Carrying a lower bound's operators from one geometry to the next: one C–N π bond and one C–N σ bond of diaminocarbene with its C–N3 bond stretched to 2.35 Å

Diaminocarbene (CH₄N₂, SMILES N[C]N, with its heavy atoms numbered from the left), with its C–N3 bond stretched from 1.33 to 2.35 Å. Bond lengths in Å: N1–C 1.33. We keep 4 electrons in 4 localized RHF/6-31G orbitals, and freeze the other 20. Filled in the mean field: 1 = σ(C–N3), 2 = π(N1–C). Empty: 3 = π*(N1–C), 4 = σ*(C–N3).

Let a_p and b_p remove an up and a down electron from orbital p, and E_pq = a_p†a_q + b_p†b_q. Then H = Σ h_pq E_pq + ½ Σ (pq|rs) (E_pq E_rs − δ_qr E_ps) is defined by these rounded integrals, with h_pq = h_qp and (pq|rs) = (qp|rs) = (rs|pq). Any others are set to zero. That can drop small repulsion integrals, apart from their mean field, which we add to h. With that and the rounding, this H is only a model of the active space. Energies are in millihartree.
h11 = −1654, h22 = −1563, h33 = −1189, h44 = −1231, h14 = 19, h23 = −31
(11|11) = 599, (11|22) = 228, (11|33) = 293, (11|44) = 437, (22|22) = 569, (22|33) = 434, (22|44) = 326, (33|33) = 550, (33|44) = 452, (44|44) = 519
(13|13) = 6, (14|14) = 121, (23|23) = 103, (24|24) = 5, (34|34) = 22
(11|14) = −131, (11|23) = −35, (22|14) = 57, (22|23) = 97, (33|14) = 91, (33|23) = −54, (44|14) = 27, (44|23) = −67
(12|13) = −2, (12|24) = 2, (12|34) = −4, (13|24) = −4, (13|34) = 10, (14|23) = −19, (24|34) = −9

E₀ is the lowest energy of this finite-basis H for 4 electrons with total spin 0. ⟨H⟩ is linear in the moments γ_pq = ⟨E_pq⟩ and Γ(pq|rs) = ⟨E_pq E_rs⟩ − δ_qr γ_ps, the spin-free one- and two-electron reduced density matrices (RDMs). As H is real, we can take the state to be real, with γ_pq = γ_qp and Γ(pq|rs) = Γ(rs|pq) = Γ(qp|sr). Minimizing ⟨H⟩ over all values of the moments that meet a chosen set of necessary conditions is a semidefinite program, and gives a lower bound (the variational 2-RDM method, or bootstrap).

Our operators are the excitations E_pq, the triplet excitations M_pq = √6 b_p†a_q, the singlet pairs S_pq = b_q a_p + b_p a_q, the triplet pairs T_pq = √6 a_q a_p, the hole pairs S† and T†, and c_p = √2 a_p and c†. The square roots only clear fractions. Averaging a state over all directions of its spin leaves γ and Γ unchanged, so we always do so, for trial states too. Then γ and Γ determine the averages of our operators' products. Normal ordering gives
⟨E_pq†E_rs⟩ = δ_pr γ_qs + Γ(qp|rs)
⟨M_pq†M_rs⟩ = 3δ_pr γ_qs − Γ(qp|rs) − 2Γ(qs|rp)
⟨T_pq†T_rs⟩ = Γ(pr|qs) − Γ(ps|qr)
For holes, add 2δ_pq w_rs + 2δ_rs w_pq − δ_ps w_rq − δ_rq w_ps to each Γ(pq|rs), where w = δ − γ.

The N-representability conditions that we impose are:
- Sum rules, two for the number of electrons and one for the total spin: Σ γ_pp = 4, Σ_r Γ(pq|rr) = 3γ_pq and Σ_r Γ(pr|rq) = 0.
- Box bounds: 0 ≤ γ_pp ≤ 2, 0 ≤ Γ(pp|qq) ≤ 4, and any other γ is within ±1 and Γ within ±2.
- ⟨A†A⟩ ≥ 0 for each single operator A above.
- The square O†O has ⟨O†O⟩ ≥ 0 for every real combination O of the operators in a chosen basis, so that their moment matrix ⟨A†B⟩ is positive semidefinite. It has a block for each type of operator, and the constant 1 counts as type E. Complete blocks give the P (S, T), Q (S†, T†) and G (E, M) conditions.

This H is small enough to diagonalize, so we do that first. To make a trial state, we take the main kets of the exact lowest state, and optimize and round their amplitudes. This trial state, which we don't normalize, gives an upper bound. In its kets, pq creates the singlet pair a_p†b_q† + a_q†b_p†, and pp creates a_p†b_p†.
ψ = 500|11 22⟩ − 56|11 33⟩ − 56|22 44⟩ − 15|11 23⟩ + 14|14 22⟩ + 5|14 23⟩ + 5|33 44⟩ − 4|12 34⟩ + 2|14 33⟩ − |23 44⟩
Its energy is U ≈ −4379.983, and its correlation energy, counted from the determinant of its most occupied natural orbitals, is 28. The orbitals hold 1.97, 1.97, 0.03 and 0.03 electrons. By the gap we mean U minus the lower bound, and by a gain or loss a rise or fall of the lower bound. We also solve with complete blocks beforehand, and use that bound and E₀ to judge our progress and decide when to stop.

We start with these operators in the basis:
Complete blocks: S, S†, T, T†
The bound is then −4396.59.

At each step we look for single operators or small groups that would rule out the current minimizer, and shortlist them, mainly by cheap estimates that use ψ. We try each candidate by solving again, and keep the one that raises the bound most per operator. Those that we show or work through are picked afterwards: the winner, and a sample that favours large gains and violations. Choices are made before rounding, and ties or very near ties are broken arbitrarily. Gains, losses and computed bounds follow from the rounded gaps, so a very small gain or loss shows as zero. Moments, matrix entries, weights and other diagnostics are each rounded from unrounded values, so they can disagree in the last digits, or show as zero when small. Numbers are computed in floating point unless they are called proved. Proved bounds are rounded outwards, and the windows between them come from the printed numbers, as do percentages. By the minimizer we mean the optimal moments, taken near their analytic centre if they aren't unique.

The dual solution is a certificate: it writes ⟨H⟩ as the bound plus nonnegative terms, such as weighted squares. A term's slack is its value in ψ, so the slacks add up to the gap and show where the bound, or ψ, falls short. In a tight certificate, an operator's square can therefore have a large weight only if the operator nearly annihilates ψ. A certificate's split into squares isn't unique, so squares that we quote in different places can come from different splits. If a square averages to −v at the minimizer, forcing it up to zero should raise the bound by about kv²/2, where k is its stiffness. A new operator often gains more than that, since it allows other squares too. One extra solve gives the stiffness of every square: 1/k = gᵀ(∇²Φ)⁻¹g, where g is the gradient of that average with respect to the independent moments, and Φ = −μ Σ log det is the interior-point solver's barrier, summed over the blocks and scalar inequalities, at the central path's point with μ = gap/200. These estimates can be a poor guide, so we leave them out at steps where box bounds account for much of the gap, and out of a step's table, or its set of worked examples, if that has an estimate far above the gap.

Step 1. The gap is 16.61. We try 22 candidates, and show 8.
(a) The minimizer has Γ(14|23) = 0.51 (0.05 in ψ; coefficient −38 in ⟨H⟩, counting every term with this moment), γ11 = 1.95, γ22 = 1.95, γ44 = 0.05, Γ(14|14) = −0.30, Γ(14|32) = −0.02, Γ(14|41) = 0.01 and Γ(23|32) = 0.01. For O = E14 − 0.2 E32 + 0.1 E41,
⟨O†O⟩ = [γ44 + Γ(14|41)] + 0.04[γ22 + Γ(23|32)] + 0.01[γ11 + Γ(14|41)] − 0.4Γ(14|23) + 0.2Γ(14|14) − 0.04Γ(14|32) = 0.060 + 0.078 + 0.020 − 0.204 − 0.060 + 0.001 = −0.105, against 0.063 in ψ.
Adding E14, E32 and E41 would give the enlarged matrix the lowest eigenvalue −0.11, whose eigenvector's square has stiffness 900, which suggests a gain of 5.4. They gain 7.96.
(b) The minimizer has Γ(14|14) = −0.298 (−0.22 in ψ; coefficient 121 in ⟨H⟩), γ44 = 0.045, Γ(11|44) = 0.008 and Γ(14|41) = 0.008. For O = M14 − 0.15 M41,
⟨O†O⟩ = [3γ44 − 2Γ(11|44) − Γ(14|41)] + 0.0225[3γ11 − 2Γ(11|44) − Γ(14|41)] + 0.9Γ(14|14) = 0.111 + 0.131 − 0.268 = −0.026, against 0.010 in ψ.
Adding M14 and M41 would give eigenvalue −0.024 and stiffness 3400, so we expect 1.0. They gain 1.73.
Gains from other candidates: E22, E23 and E41 → 4.74; E23, E32 and E41 → 7.45; E23 and E41 → 3.08; M11 and M41 → 1.75; M14, M33 and M44 → 1.74; M22 and M33 → 1.75.
We keep E14, E32 and E41. To see why E14 and E41 go together, note that E14|22 44⟩ = E41|11 22⟩. These kets have amplitudes −56 and 500 in ψ, so they cancel in E14 + 0.11 E41. Its square averages to 0.0048 in ψ, against 0.029 for E14 alone. The new certificate has E41 in the square of E14 + 0.14 E41 − 0.1 E32, with weight 161, and its cross terms with E41 supply 44 of the coefficient 121 of Γ(14|14) in ⟨H⟩.

Step 2. The gap is 8.65. We try 22 candidates, and show 10.
Slack in each block or other part of the certificate, leaving out any that rounds to zero: single operators 0.6, E 2.6, S 2.5, S† 1.8, T 0.6, T† 0.6.
(a) The minimizer has Γ(11|14) = 0.176 (0.05 in ψ; coefficient −262 in ⟨H⟩), γ11 = 1.957, γ14 = 0.151, γ44 = 0.043, Γ(11|11) = 1.953, Γ(11|44) = 0.016 and Γ(14|41) = 0.02. For O = M11 + 0.6 M14,
⟨O†O⟩ = [3γ11 − 3Γ(11|11)] + 0.36[3γ44 − 2Γ(11|44) − Γ(14|41)] + 1.2[3γ14 − 3Γ(11|14)] = 0.012 + 0.028 − 0.090 = −0.050, against 0.012 in ψ.
Adding M11 and M14 would give eigenvalue −0.035 and stiffness 3100, so we expect 1.9. They gain 2.12.
(b) The minimizer has Γ(14|22) = 0.33 (0.09 in ψ; coefficient 114 in ⟨H⟩) and Γ(14|23) = 0.20 (0.05 in ψ; coefficient −38 in ⟨H⟩). For A = E14, B = E41, C = E22 and D = E32,
⟨A†A⟩ = γ44 + Γ(14|41) = 0.058
⟨A†B⟩ = Γ(14|14) = −0.273, ⟨B†B⟩ = γ11 + Γ(14|41) = 1.97
⟨A†C⟩ = Γ(14|22) = 0.33, ⟨B†C⟩ = Γ(14|22) = 0.33, ⟨C†C⟩ = γ22 + Γ(22|22) = 3.92
⟨A†D⟩ = Γ(14|23) = 0.20, ⟨B†D⟩ = Γ(14|32) = −0.01, ⟨C†D⟩ = Γ(22|23) = −0.15, ⟨D†D⟩ = γ22 + Γ(23|32) = 1.97
So O = A + 0.2B − 0.1C − 0.1D has ⟨O†O⟩ = −0.035, against 0.045 in ψ.
Adding E22 would give eigenvalue −0.037 and stiffness 4200, so we expect 2.9. It gains 3.78.
(c) The minimizer has Γ(23|23) = −0.278 (−0.22 in ψ; coefficient 103 in ⟨H⟩), Γ(22|33) = 0.012 (0.003 in ψ), γ22 = 1.96, γ33 = 0.039 and Γ(23|32) = 0.012. For O = M23 − 0.14 M32,
⟨O†O⟩ = [3γ33 − 2Γ(22|33) − Γ(23|32)] + 0.0196[3γ22 − 2Γ(22|33) − Γ(23|32)] + 0.84Γ(23|23) = 0.081 + 0.115 − 0.234 = −0.038, against 0.0059 in ψ.
Adding M23 and M32 would give eigenvalue −0.034 and stiffness 3600, so we expect 2.1. They gain 2.20.
Gains from other candidates: the constant → 3.62; E11 → 3.76; E11 and E23 → 5.77; E22 and E23 → 5.83; M11 and M44 → 2.22; M22 and M32 → 2.21; M23 and M33 → 2.22.
We keep E22, which counts the electrons in π(N1–C). The new certificate has E22 in the square of E14 + 0.12 E41 − 0.07 E32 − 0.03 E22, with weight 223.

In tables, O combines the new operators, and perhaps some already in the basis, so that its square has a negative average at the minimizer.

Steps 3 to 6, showing only what we keep:
step | gap | add | O | ⟨O†O⟩ | in ψ | gain
3 | 4.87 | E23 | E23 − 0.9 E14 + 0.2 E32 − 0.2 E41 | −0.089 | 0.032 | 2.05
4 | 2.815 | E44 | E23 − 0.4 E44 + 0.13 E32 + 0.04 E22 | −0.0075 | 0.0076 | 0.769
5 | 2.046 | E33 | E14 + 0.4 E33 + 0.1 E41 − 0.04 E22 | −0.0079 | 0.0083 | 0.634
6 | 1.412 | M11, M44 | M11 + 0.9 M44 | −0.033 | 0.0014 | 0.593

With 9 operators added, the gap is 0.819. We stop here, and accept this gap against the 0.321 that complete blocks would leave. We try removing each operator in turn, and drop 14 that add little. We keep these, with a gap of 0.828:
Complete blocks: S
Block E: E14, E22, E23, E32, E33, E41, E44
Block M: M11, M44
Block S†: all but S13† and S24†

The sum-of-squares certificate for the conditions that we chose, rounded to rational numbers and verified in exact arithmetic, proves E₀ ≥ −4380.812. These are some of its main squares:
weight | operator | slack
211 | E14 + 0.11 E41 + 0.08 E33 − 0.06 E23 + … | 0.07
190 | E23 + 0.11 E32 − 0.11 E44 + 0.03 E22 + … | 0.09
141 | S11† − 0.68 S14† + 0.09 S44† + … | 0.05
118 | S22† + 0.55 S23† + 0.1 S33† + … | 0.01
Since E14 puts an electron into the nearly full σ(C–N3), it nearly annihilates ψ, and its square averages to only 0.029 there.
Note that E23|11 33⟩ = E32|11 22⟩. These kets have amplitudes −56 and 500 in ψ, so they cancel in E23 + 0.11 E32. Its square averages to 0.0053 in ψ, against 0.030 for E23 alone.
Note that S11†|22 44⟩ = S44†|11 22⟩. These kets have amplitudes −56 and 500 in ψ, so they cancel in S11† + 0.11 S44†. Its square averages to 0.00025 in ψ, against 0.049 for S11† alone.

With the trial state, we have proved −4380.812 ≤ E₀ ≤ −4379.983, a window of 0.829, or 3.0% of ψ's correlation energy. Our earlier diagonalization gave E₀ ≈ −4380.010, so the lower bound is off by 0.802 and the upper by 0.027.

The next geometry: one C–N π bond and one C–N σ bond of diaminocarbene with its C–N3 bond stretched to 2.00 Å. We number each geometry's orbitals to match the last as well as we can, by their names, integrals and mean-field density, and carry each operator over by those numbers. H now has these integrals:
h11 = −1772, h22 = −1597, h33 = −1250, h44 = −1254, h14 = 2, h23 = −12
(11|11) = 621, (11|22) = 256, (11|33) = 347, (11|44) = 510, (22|22) = 573, (22|33) = 426, (22|44) = 323, (33|33) = 547, (33|44) = 461, (44|44) = 558
(12|12) = 2, (13|13) = 9, (14|14) = 140, (23|23) = 97, (24|24) = 5, (34|34) = 24
(11|14) = −112, (11|23) = −44, (22|14) = 56, (22|23) = 97, (33|14) = 92, (33|23) = −54, (44|14) = 15, (44|23) = −68
(12|13) = −3, (12|24) = 3, (12|34) = −5, (13|24) = −5, (13|34) = 12, (14|23) = −20, (24|34) = −9

As before, we first diagonalize H, solve with complete blocks, and make a trial state:
ψ = 500|11 22⟩ − 58|22 44⟩ − 51|11 33⟩ − 16|11 23⟩ + 11|14 22⟩ + 5|33 44⟩ − 4|12 34⟩ + 4|14 23⟩
Its energy is U ≈ −4551.144, and its correlation energy, counted from the determinant of its most occupied natural orbitals, is 29. The orbitals hold 1.97, 1.98, 0.02 and 0.03 electrons.

With the same 27 operators, the bound is −4552.420 and the gap is 1.276. This is what removing some of them would lose, for the last H and for this one:
operator | loss before | loss now
E22 | 3.05 | 2.39
E33 | 19.54 | 18.41
S13 | 18.65 | 23.04
S24 | 18.31 | 21.38
S44 | 37.1 | 40.0
S14† | 94.7 | 66.3
S23† | 51.8 | 53.6
S33† | 3.44 | 3.11

Step 1. The gap is 1.276. We try 17 candidates, and show 7.
Slack by part: single operators 0.09, E 0.15, M 0.04, S 0.42, S† 0.58.
Terms with most slack, taking at most one from each block: the square of S12† − 0.1 S34† with weight 43 has 0.46; the square of S34 + 0.76 S13 − 0.53 S24 − 0.06 S12 with weight 12 has 0.36.
(a) The minimizer has Γ(13|24) = 0.138 (0.00 in ψ; coefficient −10 in ⟨H⟩), γ22 = 1.98, γ33 = 0.025, Γ(13|31) = −0.025 and Γ(24|42) = −0.03. For O = E13 − 0.1 E42,
⟨O†O⟩ = [γ33 + Γ(13|31)] + 0.01[γ22 + Γ(24|42)] − 0.2Γ(13|24) = 0.0000 + 0.0195 − 0.0276 = −0.0081, against 0.020 in ψ.
Adding E13 and E42 would give eigenvalue −0.010 and stiffness 3300, so we expect 0.17. They gain 0.190, though neither helps alone.
(b) For A = M11 and B = M22,
⟨A†A⟩ = 3γ11 − 3Γ(11|11) = 0.005
⟨A†B⟩ = −Γ(11|22) − 2Γ(12|21) = −0.019, ⟨B†B⟩ = 3γ22 − 3Γ(22|22) = 0.009
So O = A + 0.9B has ⟨O†O⟩ = −0.022, against 0.0090 in ψ.
Adding M22 would give eigenvalue −0.018 and stiffness 1100, so we expect 0.18. It gains 0.167.
Gains from other candidates: E24 and E31 → 0.189; M22, M23 and M33 → 0.222; M22, M32 and M33 → 0.263; M33 → 0.167; S13† and S24† → 0.014.
We keep M22, which flips the spin in π(N1–C).

With 1 operator added, the gap is 1.109. We stop here, and accept this gap against the 0.478 that complete blocks would leave. We try removing each operator in turn, and drop S12, which adds little. The gap is then 1.125.

The sum-of-squares certificate for the conditions that we chose, rounded to rational numbers and verified in exact arithmetic, proves E₀ ≥ −4552.269. These are some of its main squares:
weight | operator | slack
241 | E14 + 0.12 E41 + 0.07 E33 − 0.06 E23 + … | 0.10
173 | E23 + 0.11 E32 − 0.09 E44 + 0.04 E22 + … | 0.07
148 | S11† − 0.58 S14† + 0.1 S44† + … | 0.06
133 | S22† + 0.52 S23† + 0.09 S33† + … | 0.03
Note that E14|22 44⟩ = E41|11 22⟩. These kets have amplitudes −58 and 500 in ψ, so they cancel in E14 + 0.12 E41. Its square averages to 0.0031 in ψ, against 0.029 for E14 alone.

With the trial state, we have proved −4552.269 ≤ E₀ ≤ −4551.143, a window of 1.126, or 3.9% of ψ's correlation energy. Our earlier diagonalization gave E₀ ≈ −4551.219, so the lower bound is off by 1.050 and the upper by 0.076.

The next geometry: one C–N π bond and one C–N σ bond of diaminocarbene with its C–N3 bond stretched to 1.75 Å. H now has these integrals:
h11 = −1863, h22 = −1626, h33 = −1307, h44 = −1248, h14 = −32, h23 = 5
(11|11) = 649, (11|22) = 278, (11|33) = 398, (11|44) = 576, (22|22) = 578, (22|33) = 418, (22|44) = 321, (33|33) = 544, (33|44) = 474, (44|44) = 602
(12|12) = 2, (13|13) = 14, (14|14) = 159, (23|23) = 91, (24|24) = 5, (34|34) = 27
(11|14) = −79, (11|23) = −54, (22|14) = 57, (22|23) = 97, (33|14) = 95, (33|23) = −55, (44|14) = 10, (44|23) = −70
(12|13) = −5, (12|24) = 3, (12|34) = −7, (13|24) = −6, (13|34) = 16, (14|23) = −21, (24|34) = −10

As before, we first diagonalize H, solve with complete blocks, and make a trial state:
ψ = 500|11 22⟩ − 59|22 44⟩ − 46|11 33⟩ − 13|11 23⟩ + 6|14 22⟩ − 5|12 34⟩ + 5|33 44⟩ + 4|14 23⟩ − 4|22 33⟩
Its energy is U ≈ −4671.056, and its correlation energy, counted from the determinant of its most occupied natural orbitals, is 29. The orbitals hold 1.97, 1.98, 0.02 and 0.03 electrons.

With the same 27 operators, the bound is −4676.54 and the gap is 5.48. This is what removing some of them would lose, for the last H and for this one:
operator | loss before | loss now
E14 | 57.8 | 53.6
E41 | 6.52 | 6.65
E44 | 71.0 | 43.2
S22 | 0.157 | 0.23
S34 | 60.1 | 71.9
S44 | 39.7 | 44.6
S14† | 123.7 | 74.1
S33† | 3.15 | 3.20
S34† | 19.80 | 23.52

Step 1. The gap is 5.48. We try 16 candidates, and show 6.
Slack by part: box bounds 4.0, single operators 0.2, E 0.2, M 0.1, S 0.4, S† 0.6.
(a) The minimizer has Γ(12|43) = 2 (0.00 in ψ; coefficient −14 in ⟨H⟩), γ11 = 1.97, γ33 = 0.02, Γ(12|21) = −1.96 and Γ(34|43) = −0.01. For O = E21 − E43,
⟨O†O⟩ = [γ11 + Γ(12|21)] + [γ33 + Γ(34|43)] − 2Γ(12|43) = 0.01 + 0.01 − 4.00 = −3.98, against 0.04 in ψ.
Adding E21 and E43 would constrain Γ(12|43), whose box-bound term has slack 4.0. They gain 3.98, though neither helps alone.
(b) The minimizer has Γ(13|42) = −2.00 (0.00 in ψ; coefficient −12 in ⟨H⟩), Γ(11|44) = 0.00, Γ(14|41) = 0.00, Γ(22|33) = 0.00 and Γ(23|32) = 0.00. For O = T14 − T23,
⟨O†O⟩ = [Γ(11|44) − Γ(14|41)] + [Γ(22|33) − Γ(23|32)] − 2[Γ(12|43) − Γ(13|42)] = 0.00 + 0.00 − 8.00 = −8.00, against less than 0.01 in ψ.
Adding T14 and T23 would constrain Γ(12|43), whose box-bound term has slack 4.0. They gain 4.00.
(c) The minimizer has Γ(12|43) = 2 (0.00 in ψ; coefficient −14 in ⟨H⟩) and Γ(13|42) = −2.00 (0.00 in ψ; coefficient −12 in ⟨H⟩). For A = T14† and B = T23†,
⟨A†A⟩ = 6 − 3γ11 − 3γ44 + Γ(11|44) − Γ(14|41) = 0
⟨A†B⟩ = Γ(12|43) − Γ(13|42) = 4.00, ⟨B†B⟩ = 6 − 3γ22 − 3γ33 + Γ(22|33) − Γ(23|32) = 0
So O = A − B has ⟨O†O⟩ = −8.0, against less than 0.01 in ψ.
Adding T14† and T23† would constrain Γ(12|43), whose box-bound term has slack 4.0. They gain 4.00.
Gains from other candidates: E13 and E24 → 3.97; M12 and M34 → 3.90; M21 and M43 → 3.94.
We keep T14 and T23. Since T23 takes an electron from the nearly empty π*(N1–C), it nearly annihilates ψ, and its square averages to only 0.0010 there.

With 2 operators added, the gap is 1.482. We stop here, and accept this gap against the 0.623 that complete blocks would leave. We try removing each operator in turn, but drop none.

The sum-of-squares certificate for the conditions that we chose, rounded to rational numbers and verified in exact arithmetic, proves E₀ ≥ −4672.538. These are some of its main squares:
weight | operator | slack
310 | E14 + 0.12 E41 + 0.06 E33 − 0.04 E23 + … | 0.09
166 | E23 + 0.1 E32 − 0.06 E44 + 0.03 E22 + … | 0.05
160 | S11† − 0.44 S14† + 0.11 S44† + … | 0.04
125 | S22† + 0.6 S23† + 0.08 S33† + … | 0.06
Note that E14|22 44⟩ = E41|11 22⟩. These kets have amplitudes −59 and 500 in ψ, so they cancel in E14 + 0.12 E41. Its square averages to 0.0020 in ψ, against 0.029 for E14 alone.

With the trial state, we have proved −4672.538 ≤ E₀ ≤ −4671.056, a window of 1.482, or 5.1% of ψ's correlation energy. Our earlier diagonalization gave E₀ ≈ −4671.113, so the lower bound is off by 1.425 and the upper by 0.057.

Here is a summary, with the gap that each H has if we give it the final basis, or complete blocks:
C–N3 in Å | gap at first | added | dropped | kept | gap then | with the final basis | with complete blocks
2.35 | 16.61 | 9 | 14 | 27 | 0.828 | 0.862 | 0.321
2 | 1.276 | 1 | 1 | 27 | 1.125 | 1.125 | 0.478
1.75 | 5.48 | 2 | 0 | 29 | 1.482 | 1.482 | 0.623